Contact forces on a line: energy bounds for AAAABB with masses 6 : 1

Particles on a continuous line, at zero total momentum, have H = Σpᵢ²/2mᵢ − Σgᵢⱼ δ(xᵢ − xⱼ), with ħ = 1, masses m_A = 6 and m_B = 1, and couplings g_AA = 0, g_AB = 1 and g_BB = 2. Like particles are bosons. Bound the bottom E of the spectrum of AAAABB, and test its stability.

Bounds given as decimals are rounded outwards (lower ones down, upper ones up), and decimal values of ε down. Percentages come from the printed numbers.

Pairs. If the kinetic energy is shared out as Σaᵢⱼpᵢⱼ², with pᵢⱼ conjugate to xᵢ − xⱼ, each attractive pair contributes at least −g²/4a. With μ the reduced mass, the naive a = 1/(10μ) drops the pairs' overall motion, and Hall and Post's a = (mᵢ + mⱼ)/(2μΣm) does not. Their optimized version also mixes spectators' momenta into each pᵢⱼ (particles are numbered alphabetically). Percentages are gaps to the best upper bound, relative to its size.
The attractive pairs AB and BB get a = (7/60, 1/5) and E ≥ 8 × (−15/7) − 5 = −155/7 (148%), or a = (49/312, 1/13) and E ≥ 8 × (−78/49) − 13 = −1261/49 (189%). With p₁₅ = (p₁ − p₅)/2 + (1/16)(p₂ + p₃ + p₄) + (7/128)p₆ and p₅₆ = (p₅ − p₆)/2, the shares can be a = (0.21749, 0.46465), rounded down, and E ≥ −11.348 (27%).

Orderings. Cut space into the orderings of the particles, and split each contact's g into shares y and y′ for the two orderings that meet there. In one ordering, give the particles numbers u that step up by y from left to right. Completing the squares |∂ᵢΨ + 2mᵢuᵢΨ|², with Σmu shifted to 0, absorbs those shares and leaves the energy ε = −2[Σmu² − (Σmu)²/Σm], so E ≥ min ε. One choice is y = g/2. Another is Barta's, 2mᵢuᵢ = −∂ᵢ ln ψ for ψ = exp(−Σκᵢⱼ|xᵢ − xⱼ|) with κ = μg, and then ε is ψ's local energy. Mirror images are counted together.
Here κ = 0 (AA), 6/7 (AB) and 1 (BB).
ordering | ε for y = g/2 | 2mu from ψ | its ε
AAAABB | −61/13 | −12/7, −12/7, −12/7, −12/7, 17/7, 31/7 | −673/49
AAABAB | −157/13 | −12/7, −12/7, −12/7, 5/7, 0, 31/7 | −529/49
AAABBA | −493/13 | −12/7, −12/7, −12/7, 5/7, 19/7, 12/7 | −241/49
AABAAB | −181/13 | −12/7, −12/7, −1, 0, 0, 31/7 | −529/49
AABABA | −445/13 | −12/7, −12/7, −1, 0, 19/7, 12/7 | −241/49
AABBAA | −49 | −12/7, −12/7, −1, 1, 12/7, 12/7 | −97/49
ABAAAB | −133/13 | −12/7, −19/7, 0, 0, 0, 31/7 | −673/49
ABAABA | −25 | −12/7, −19/7, 0, 0, 19/7, 12/7 | −55/7
BAAAAB | −1 | −31/7, 0, 0, 0, 0, 31/7 | −961/49
Halving is limited by AABBAA, where u = (0, 0, 1/2, 3/2, 2, 2) and E ≥ −2[101/2 − 26²/26] = −49 (450%). Barta's choice is limited by BAAAAB, and gives E ≥ −961/49 (120%).

Best shares. Maximizing min ε, with y + y′ ≥ g at each contact, is a convex problem, whose solution is rounded here. The last column compares its multipliers with the orderings' probabilities in the best one-term trial state, each rounded so that they add up to 1.
ordering | y | ε | probability
AAAABB | 0, 0, 0, 1.03, 1 | −9.644 | 0.183 / 0.139
AAABAB | 0, 0, 0.5, −0.03, 1.63 | −9.712 | 0.151 / 0.134
AAABBA | 0, 0, 0.48, 1, −0.63 | −9.678 | 0.082 / 0.130
AABAAB | 0, −0.03, 0.5, 0, 1.64 | −9.624 | 0.144 / 0.134
AABABA | 0, −0.07, 0.52, 1.08, −0.64 | −9.685 | 0.083 / 0.130
AABBAA | 0, −0.08, 1, −0.08, 0 | −9.468 | 0.035 / 0.065
ABAAAB | −0.55, 1.03, 0, 0, 1.61 | −9.664 | 0.156 / 0.134
ABAABA | −0.61, 1.07, 0, 1.07, −0.61 | −9.658 | 0.048 / 0.065
BAAAAB | 1.55, 0, 0, 0, 1.55 | −9.610 | 0.118 / 0.069
So E ≥ −9.712, and with six decimals in y, E ≥ −9.651 (8.3%, 0.1 s).

Upper bounds. The state exp(−Σ c × gap between neighbours) is continuous if each rate c depends only on the two groups that the gap separates, and an ordering then has weight Π1/c, as does its mirror image.
Barta's ψ has c = 12/7 (A|AAABB), 31/7 (B|AAAAB), 24/7 (AA|AABB), 31/7 (AB|AAAB), 48/7 (BB|AAAA), 36/7 (AAA|ABB) and 31/7 (AAB|AAB), and the weighted mean of its ε gives E ≤ −7.035. Rates (3.8, 3.7, 6.1, 6.1, 5.9, 6.8, 6.8) give −8.750, and a sum of six such terms gives −8.915 (5.6 s).

Result. The same method bounds the fragments, whose energies are the break-up thresholds. For the whole cluster, −9.651 ≤ E ≤ −8.915. The thresholds obey E(AAABB) ≥ −6.952, E(AABB) + E(AA) ≥ −4.546, E(AAAAB) ≥ −3.000 and E(ABB) + E(AAA) ≥ −2.506, and the rest are no lower than the last, so AAAABB is stable by at least 1.9.